Order of two Bloch levels at Γ in a tetragonal lattice with space group P4/nmm

A particle in the infinite continuum has H = −∇² + V, with

V = 0.4 C₁ − 0.3 C₂
C₁ = cos z
C₂ = cos 2x sin y sin z + sin x cos 2y sin z

The coordinates are the phases bᵢ·r of the cell's reciprocal basis, so ∇² = ∂x² + ∂y² + 1.5∂z², with energies in units of ħ²b₁²/2m. Reciprocal vectors G = (h, j, l) have integer entries, and |G|² = h² + j² + 1.5l².

At Bloch vector k = (0, 0, 0), sector A is even under (x, y, z) → (x, −y + π, z), and odd under (−x + π, y, z) and (x + π, y + π, −z). Sector B is even under (−x + π, y, z) and (−y + π, −x + π, z), and odd under (x + π, y + π, −z). Bound their lowest levels, E_A and E_B, and Δ = E_B − E_A.

Bounds are rounded outwards (lower ones down, upper ones up). Percentages, and bounds on Δ for this V, come from the printed numbers.

Term by term V ≥ −(0.4×1 + 0.3×2) = −1, and subdividing the cell proves V ≥ v = −0.722.

Sector A has symmetrized waves of kinetic energy 1, 2.5, 3.5, …, of which nine are needed.

function | kinetic energy t | mean square
f₁ = cos x | 1 | 1/2
f₂ = cos x cos z | 2.5 | 1/4
f₃ = cos x sin y sin z | 3.5 | 1/8
f₄ = cos x cos 2z | 7 | 1/4
f₅ = cos x sin y sin 2z | 8 | 1/8
f₆ = sin 2x cos 2y sin z | 9.5 | 1/8
f₇ = cos 3x sin y sin z | 11.5 | 1/8
f₈ = sin 2x cos 2y sin 2z | 14 | 1/8
f₉ = cos 3x sin y sin 2z | 16 | 1/8

C₁f₁ = f₂
C₂f₁ = (1/2) f₃ + (1/2) f₆ + (1/2) f₇
Vf₁ = 0.4 f₂ − 0.15 f₃ − 0.15 f₆ − 0.15 f₇
C₁f₂ = (1/2) f₁ + (1/2) f₄
C₂f₂ = (1/4) f₅ + (1/4) f₈ + (1/4) f₉
Vf₂ = 0.2 f₁ + 0.2 f₄ − 0.075 f₅ − 0.075 f₈ − 0.075 f₉

So f₁ has energy θ = 1, and squared couplings (after normalization) w₂ = 0.4²/2 = 0.08, w₃ = 0.15²/4 = 0.005625, w₆ = 0.15²/4 = 0.005625 and w₇ = 0.15²/4 = 0.005625. Orthogonal to f₁ and f₂, H ≥ t + v ≥ 3.5 − 0.722 = 2.778. So E = 0.9439 is a lower bound if the Schur complement of H − E on f₁ and f₂ is nonnegative. Each other function lowers that by at most the product of its couplings over t + v − E, which leaves 1/2 × [[a, b], [b, c]], with
a = 0.0561 − 0.005625/1.8341 − 0.005625/7.8341 − 0.005625/9.8341 ≥ 0.05174
c = 0.77805 − 0.02/5.3341 − (9/6400)/6.3341 − (9/6400)/12.3341 − (9/6400)/14.3341 ≥ 0.77386
b = 0.2
As a > 0 and ac ≥ b², E_A ≥ 0.9439. From above, f₁ + u f₂ has energy (1 + 0.4 u + 1.25 u²)/(1 + 0.5 u²), and u = −0.26 gives E_A ≤ 0.9485.

Sector B starts at t = 1, 1.5, 2.5, …, of which eleven are needed.

function | t | mean square
g₁ = sin x + sin y | 1 | 1
g₂ = sin x cos z + sin y cos z | 2.5 | 1/2
g₃ = sin x sin y sin z | 3.5 | 1/8
g₄ = cos 2x sin z + cos 2y sin z | 5.5 | 1/2
g₅ = sin x cos 2z + sin y cos 2z | 7 | 1/2
g₆ = sin x sin y sin 2z | 8 | 1/8
g₇ = cos 2x cos 2y sin z | 9.5 | 1/8
g₈ = cos 2x sin 2z + cos 2y sin 2z | 10 | 1/2
g₉ = sin 3x sin y sin z + sin x sin 3y sin z | 11.5 | 1/4
g₁₀ = cos 2x cos 2y sin 2z | 14 | 1/8
g₁₁ = sin 3x sin y sin 2z + sin x sin 3y sin 2z | 16 | 1/4

C₁g₁ = g₂
C₂g₁ = −g₃ + (1/2) g₄ − g₇ + (1/2) g₉
Vg₁ = 0.4 g₂ + 0.3 g₃ − 0.15 g₄ + 0.3 g₇ − 0.15 g₉
C₁g₂ = (1/2) g₁ + (1/2) g₅
C₂g₂ = −(1/2) g₆ + (1/4) g₈ − (1/2) g₁₀ + (1/4) g₁₁
Vg₂ = 0.2 g₁ + 0.2 g₅ + 0.15 g₆ − 0.075 g₈ + 0.15 g₁₀ − 0.075 g₁₁

Here θ = 1, and w₂ = 0.4²/2 = 0.08, w₃ = 0.3²/8 = 0.01125, w₄ = 0.15²/2 = 0.01125, w₇ = 0.3²/8 = 0.01125 and w₉ = 0.15²/4 = 0.005625. Keeping g₁ and g₂, with E = 0.777 below 1.5 − 0.722:
a = 0.223 − 0.01125/2.001 − 0.01125/4.001 − 0.01125/8.001 − 0.005625/10.001 ≥ 0.2125
c = 0.8615 − 0.02/5.501 − 0.0028125/6.501 − 0.0028125/8.501 − 0.0028125/12.501 − (9/6400)/14.501 ≥ 0.8567
b = 0.2
As a > 0 and ac ≥ b², E_B ≥ 0.777. From above, g₁ + u g₂ has energy (1 + 0.4 u + 1.25 u²)/(1 + 0.5 u²), and u = −0.26 gives E_B ≤ 0.949.

So far −0.1715 ≤ Δ ≤ 0.0051, which leaves the order open. Now let P project on a sector's n functions of least kinetic energy, listed above or not. Ritz's upper bound ignores the rest. Schur's lower bound keeps the couplings to them, but lowers V to −0.722 among them. Aronszajn's lowers W = V + 0.722 ≥ 0 to WP(PWP)⁻¹PW, and also bounds the second level, which Temple's inequality needs.

sector | n | Ritz (upper) | Schur | Aronszajn | Temple | (upper − best lower)/splitting | time
A | 1 | 1.000 | 0.904 | 0.914 | 0.899 | 1654% | 5 ms
A | 3 | 0.9464 | 0.9447 | 0.9447 | 0.9384 | 33% | 4 ms
A | 8 | 0.9464 | 0.9447 | 0.9447 | 0.9384 | 33% | 5 ms
A | 18 | 0.944936 | 0.944916 | 0.944916 | 0.944774 | 0.38% | 6 ms
A | 42 | 0.94491733 | 0.94491721 | 0.94491721 | 0.94491568 | 0.0023% | 11 ms
B | 1 | 1.00 | 0.77 | 0.77 | no bound | 4423% | 5 ms
B | 3 | 0.949 | 0.937 | 0.937 | 0.873 | 231% | 5 ms
B | 7 | 0.9418 | 0.9395 | 0.9395 | 0.9077 | 44% | 6 ms
B | 16 | 0.939750 | 0.939715 | 0.939715 | 0.938931 | 0.67% | 6 ms
B | 36 | 0.93971721 | 0.93971706 | 0.93971706 | 0.93971089 | 0.0029% | 9 ms

Hence −0.00520027 ≤ Δ ≤ −0.00520000, and B is lower. Among all the levels at this k (uncertified), E_B is band 2.

First-order perturbation theory gives Δ = 0, missing the splitting. Second order gives 1 − 0.08/1.5 − 0.005625/2.5 − 0.005625/8.5 − 0.005625/10.5 ≈ 0.9432 for A, which is provably too low, by about 33% of |Δ|. For B it gives 1 − 0.08/1.5 − 0.01125/2.5 − 0.01125/4.5 − 0.01125/8.5 − 0.005625/10.5 ≈ 0.9378, which is provably too low, by about 37% of |Δ|.

By Hellmann–Feynman, ⟨C⟩ is a level's slope in that term's amplitude. Every term has mean 0 in f₁ and g₁. The means in the converged states are uncertified, and the last column is proved.

term | mean in state A | in state B | Δ without the term
C₁ | −0.25 | −0.25 | [−0.00542, −0.00541]
C₂ | 0.02 | 0.06 | [−0.000001, 0.000001]